The ³M terms of i⁴ with Coulomb repulsion on a sphere: a test of Hund's first rule by pair counting

Four electrons occupy the 26 states of one l = 6 shell, without spin–orbit coupling. With n_λ the number of pairs of orbital angular momentum λ,
H = 100 n₀ + 28 n₁ + 29 n₂ + 6 n₃ + 8 n₄ − 6 n₅ − 2 n₆ − 12 n₇ − 6 n₈ − 14 n₉ − 4 n₁₀ − 11 n₁₁ + 22 n₁₂,
scaled and rounded from Coulomb repulsion on a sphere's surface, less its monopole part. Bound E, the lowest of the 14 ³M terms, and compare it with the term that Hund's rules pick.

Bounds are rounded outwards (lower ones down, upper ones up), the certificate's collected terms down, and the distance to Hund's term up. Gaps and percentages come from the printed numbers.

Hund's term ⁵X occurs once and contains the determinant with m = 6, 5, 4, 3 up. That has n₇ ≈ 0.557, n₉ = 29/17 and n₁₁ = 71/19, so, from the unrounded numbers, E(⁵X) ≈ −71.67.

Minimizing ⟨H⟩ over mean n_λ ≥ 0, under conditions that every state obeys, bounds E from below. Of the 6 pairs, spin 1 makes Y = n₁ + n₃ + n₅ + n₇ + n₉ + n₁₁ = S(S + 1)/2 + 3·4·2/8 = 4 triplets. L = 9 fixes X = 2 n₁ + 6 n₂ + 12 n₃ + 20 n₄ + 30 n₅ + 42 n₆ + 56 n₇ + 72 n₈ + 90 n₉ + 110 n₁₀ + 132 n₁₁ + 156 n₁₂ at 90 + 4·2·42 = 426. So E ≥ −63.5, at n₇ = 39/17, n₈ = 2 and n₉ = 29/17. The squares of the charge and spin multipoles of rank k ≤ 12 can't be negative: G_k = 4 + 2 Σ R_k n_λ ≥ 0 and G′_k = 12 + 2 (Σ_(λ odd) − 3 Σ_(λ even)) R_k n_λ ≥ 0, with the 6j symbol R_k = 13(−1)^λ{6 6 λ; 6 6 k}. With v particles unpaired (the seniority), the quasi-spin Casimir gives n₀ = (4 − v)(24 − v)/52. The levels divide into 1 with v = 2 and 13 with v = 4, so n₀ ≤ 11/13.

Each step imposes the violated condition that raises the bound most. Bounds come from the unrounded minima.
1. G₂ = 4 + (770 n₀ + 715 n₁ + 609 n₂ + 460 n₃ + 280 n₄ + 85 n₅ − 105 n₆ − 266 n₇ − 370 n₈ − 385 n₉ − 275 n₁₀ + 484 n₁₂)/385 is −1.21 there. Imposing G₂ ≥ 0 gives E ≥ −58.6, at n₆ ≈ 0.165, n₇ ≈ 3.17, n₈ ≈ 1.84 and n₁₁ ≈ 0.828.
Now all 24 hold. For a certificate, subtract the conditions with rounded multipliers, collect terms, and give all 6 pairs the lowest coefficient:
H ≥ H − 4.57 G₂ + 7.69 (Y − 4) + 0.0284 (X − 426)
≥ −61.14 + 90.86 n₀ + 27.25 n₁ + 21.94 n₂ + 8.57 n₃ + 5.24 n₄ + 1.53 n₅ + 0.43 n₆ + 0.43 n₇ + 0.43 n₈ + 0.81 n₉ + 2.38 n₁₀ + 0.43 n₁₁ + 20.68 n₁₂
≥ −61.14 + 6·0.43 ≥ −58.6.

The best ³M vector in 99 determinants, with n_λ ≈ 9×10⁻⁶, 0.01, 0.004, 0.22, 0.09, 1.06, 0.22, 1.29, 0.82, 0.81, 0.85, 0.61, 0.01, gives E ≤ −46.1. Its excess of 12.5 over −58.6 comes from the certificate's terms (multiplier times value in the unrounded state), led by 4.57·1.43 for G₂ (52%), 8.14·0.218 for n₃ (14%), 1.95·0.848 for n₁₀ (13%), 1.1·1.06 for n₅ (9%) and 4.81·0.0892 for n₄ (3%). The other 9% is rounding and smaller terms. The linear program (4 ms) leaves a gap of 49% of 25.6, that vector's distance to ⁵X. For O cubic in the fermion operators, O†O + OO† ≥ 0 has no three-body part. These T1 and T2 conditions (0.2 s) raise the bound to −55.4 (gap 36%).
So 16.2 ≤ E − E(⁵X) ≤ 25.6, with the lower bound from the run with T1 and T2, whose own certificate isn't printed. The ³M terms obey Hund's first rule, as the sum rules already show.

Lower and upper bounds on the lowest term of each of these types, measured from ⁵X:
term | how many | linear program | + T1, T2 | at most
³H | 13 | 14.7 | 18.4 | 25.6
³I | 11 | 14.4 | 17.9 | 26.4
³K | 14 | 14.0 | 17.4 | 25.3
³L | 12 | 13.5 | 16.8 | 24.8
³M | 14 | 13.0 | 16.2 | 25.6
³N | 11 | 12.5 | 15.5 | 22.8
³O | 12 | 12.0 | 14.7 | 21.3
³Q | 9 | 11.4 | 13.8 | 20.7
³R | 9 | 10.8 | 12.9 | 18.3